Four particles on a line with contact forces, of masses 3, 3, 3 and 2

In the 1D continuum (ħ = 1), four particles with masses 3, 3, 3 and 2 have
H = p₁²/6 + p₂²/6 + p₃²/6 + p₄²/4 − δ(x₁₂) − δ(x₁₃) − 2δ(x₁₄) − δ(x₂₃) − 2δ(x₂₄) − 4δ(x₃₄).
E is the bottom of the spectrum at zero total momentum, with no exchange symmetry imposed. Here xᵢⱼ = xᵢ − xⱼ.

Final and intermediate bounds are rounded outwards (lower ones down, upper ones up). Percentage gaps come from the printed bounds.

1. Pairs. If the momentum k is conjugate to a separation x, the lowest level of ak² − gδ(x) is −g²/(4a). A sum of such terms is at least the sum of their minima, and repulsions can be dropped. If each particle splits its kinetic energy equally among its pairs, they get a = 1/9, 1/9, 5/36, 1/9, 5/36, 5/36, and E ≥ −(3/(1/9) + 2·4/(5/36) + 16/(5/36))/4 = −49.95.

2. Local energy. The kinks of ψ = exp(−0.3(5|x₁₂| + 5|x₁₃| + 8|x₁₄| + 5|x₂₃| + 8|x₂₄| + 16|x₃₄|)) cancel every δ. With the particles in a given order, ψ decays along each gap at a rate that sums the coefficients across it. Let Q = Σ (change of rate at a particle)²/(its mass). With rates in units of 0.3, Hψ/ψ = −0.045Q. Up to symmetry the orders are
1234: rates 18, 26, 32; Q = 18²/3 + 8²/3 + 6²/3 + 32²/2 = 1960/3
1243: rates 18, 26, 26; Q = 18²/3 + 8²/3 + 26²/3 = 1064/3
1324: rates 18, 34, 32; Q = 18²/3 + 16²/3 + 2²/3 + 32²/2 = 2120/3
1342: rates 18, 34, 18; Q = 18²/3 + 16²/3 + 16²/2 + 18²/3 = 1288/3
1423: rates 18, 34, 26; Q = 18²/3 + 16²/2 + 8²/3 + 26²/3 = 1448/3
3124: rates 26, 34, 32; Q = 26²/3 + 8²/3 + 2²/3 + 32²/2 = 760
By Barta's inequality the worst order, 3124, gives E ≥ −0.045·760 = −34.2.

3. The same ψ as a trial state. An order's weight is its relative multiplicity (1 unless marked) over the product of its rates:
Σ weights = 1/14976 + 1/12168 + 1/19584 + 1/11016 + 1/15912 + 1/28288 ≤ 0.00038900,
Σ weights·Q = (1960/3)/14976 + (1064/3)/12168 + (2120/3)/19584 + (1288/3)/11016 + (1448/3)/15912 + 760/28288 ≥ 0.20503,
so E ≤ −0.045·0.20503/0.00038900 ≤ −23.71.

Result: −34.2 ≤ E ≤ −23.71. Relative to the trial state's total binding, 23.71, the gaps are 111% (equal shares) and 44.2% (local energy). Orders equivalent to 3124 hold 9.1% of ψ², and those equivalent to 1342, with the largest weight, hold 23.3%.

The same argument bounds each pair of fragments. Their largest Q add up to one of these values, each shown for one split:
234 and 1: 21²/3 + 3²/3 + 24²/2 = 438
124 and 3: 13²/3 + 3²/3 + 16²/2 = 562/3
123 and 4: 10²/3 + 10²/3 = 200/3
34 and 12: 16²/3 + 16²/2 + 5²/3 + 5²/3 = 230
24 and 13: 8²/3 + 8²/2 + 5²/3 + 5²/3 = 70
So the break-up threshold is at least −0.045·438 = −19.71, and the cluster is bound by at least 4.

Second case. Four particles with masses 3, 3, 2 and 3 have
H = p₁²/6 + p₂²/6 + p₃²/4 + p₄²/6 − 2δ(x₁₂) − δ(x₁₃) − δ(x₂₃) − 2δ(x₃₄).

1. Pairs. If each particle splits its kinetic energy equally among its attractive pairs, they get a = 1/6, 1/6, 1/6, 1/4, and E ≥ −(4/(1/6) + 2/(1/6) + 4/(1/4))/4 = −13.

2. Local energy. The kinks of ψ = exp(−0.6(5|x₁₂| + 2|x₁₃| + 2|x₂₃| + 4|x₃₄|)) cancel every δ. With rates in units of 0.6, Hψ/ψ = −0.18Q. Up to symmetry the orders are
1234: rates 7, 4, 4; Q = 7²/3 + 3²/3 + 4²/3 = 74/3
1243: rates 7, 4, 8; Q = 7²/3 + 3²/3 + 4²/3 + 8²/2 = 170/3
1324: rates 7, 11, 4; Q = 7²/3 + 4²/2 + 7²/3 + 4²/3 = 46
1342: rates 7, 11, 7; Q = 7²/3 + 4²/2 + 4²/3 + 7²/3 = 46
1423: rates 7, 11, 8; Q = 7²/3 + 4²/3 + 3²/3 + 8²/2 = 170/3
3124: rates 8, 11, 4; Q = 8²/2 + 3²/3 + 7²/3 + 4²/3 = 170/3
By Barta's inequality a worst order, 1243, gives E ≥ −0.18·(170/3) = −10.2.

3. The same ψ as a trial state.
Σ weights = 1/112 + 1/224 + 1/308 + 1/539 + 1/616 + 1/352 = 9/392 ≤ 0.022960,
Σ weights·Q = (74/3)/112 + (170/3)/224 + 46/308 + 46/539 + (170/3)/616 + (170/3)/352 = 565/588 ≥ 0.96088,
so E ≤ −0.18·0.96088/0.022960 ≤ −7.533.

Result: −10.2 ≤ E ≤ −7.533. Relative to the trial state's total binding, 7.533, the gaps are 72.6% (equal shares) and 35.4% (local energy). Orders equivalent to 1243 hold 19.4% of ψ², and those equivalent to 1234, with the largest weight, hold 38.9%.

The same argument bounds each pair of fragments. Their largest Q add up to one of these values, each shown for one split:
234 and 1: 2²/3 + 4²/3 + 6²/2 = 74/3
124 and 3: 5²/3 + 5²/3 = 50/3
123 and 4: 7²/3 + 7²/3 = 98/3
34 and 12: 4²/2 + 4²/3 + 5²/3 + 5²/3 = 30
24 and 13: 2²/3 + 2²/2 = 10/3
So the break-up threshold is at least −0.18·(98/3) = −5.88, and the cluster is bound by at least 1.653.

Third case. Four particles with masses 3, 3, 2 and 3 have
H = p₁²/6 + p₂²/6 + p₃²/4 + p₄²/6 − 4δ(x₁₂) − δ(x₁₃) − δ(x₁₄) − δ(x₂₃) − δ(x₂₄) − 2δ(x₃₄).

1. Pairs. If each particle splits its kinetic energy equally among its pairs, they get a = 1/9, 5/36, 1/9, 5/36, 1/9, 5/36, and E ≥ −(16/(1/9) + 2/(5/36) + 2/(1/9) + 4/(5/36))/4 = −51.3.

2. Local energy. The kinks of ψ = exp(−0.3(20|x₁₂| + 4|x₁₃| + 5|x₁₄| + 4|x₂₃| + 5|x₂₄| + 8|x₃₄|)) cancel every δ. With rates in units of 0.3, Hψ/ψ = −0.045Q. Up to symmetry the orders are
1234: rates 29, 18, 18; Q = 29²/3 + 11²/3 + 18²/3 = 1286/3
1243: rates 29, 18, 16; Q = 29²/3 + 11²/3 + 2²/3 + 16²/2 = 450
1324: rates 29, 37, 18; Q = 29²/3 + 8²/2 + 19²/3 + 18²/3 = 1622/3
1342: rates 29, 37, 29; Q = 29²/3 + 8²/2 + 8²/3 + 29²/3 = 614
1423: rates 29, 37, 16; Q = 29²/3 + 8²/3 + 21²/3 + 16²/2 = 1730/3
3124: rates 16, 37, 18; Q = 16²/2 + 21²/3 + 19²/3 + 18²/3 = 1510/3
By Barta's inequality the worst order, 1342, gives E ≥ −0.045·614 = −27.63.

3. The same ψ as a trial state.
Σ weights = 1/9396 + 1/8352 + 1/19314 + 1/31117 + 1/17168 + 1/10656 ≤ 0.00046217,
Σ weights·Q = (1286/3)/9396 + 450/8352 + (1622/3)/19314 + 614/31117 + (1730/3)/17168 + (1510/3)/10656 ≥ 0.22805,
so E ≤ −0.045·0.22805/0.00046217 ≤ −22.20.

Result: −27.63 ≤ E ≤ −22.20. Relative to the trial state's total binding, 22.20, the gaps are 131% (equal shares) and 24.5% (local energy). Orders equivalent to 1342 hold 7.0% of ψ², and those equivalent to 1243, with the largest weight, hold 25.9%.

The same argument bounds each pair of fragments. Their largest Q add up to one of these values, each shown for one split:
234 and 1: 12²/2 + 1²/3 + 13²/3 = 386/3
124 and 3: 25²/3 + 25²/3 = 1250/3
123 and 4: 24²/3 + 24²/3 = 384
34 and 12: 8²/2 + 8²/3 + 20²/3 + 20²/3 = 320
24 and 13: 5²/3 + 5²/3 + 4²/3 + 4²/2 = 30
So the break-up threshold is at least −0.045·(1250/3) = −18.75, and the cluster is bound by at least 3.45.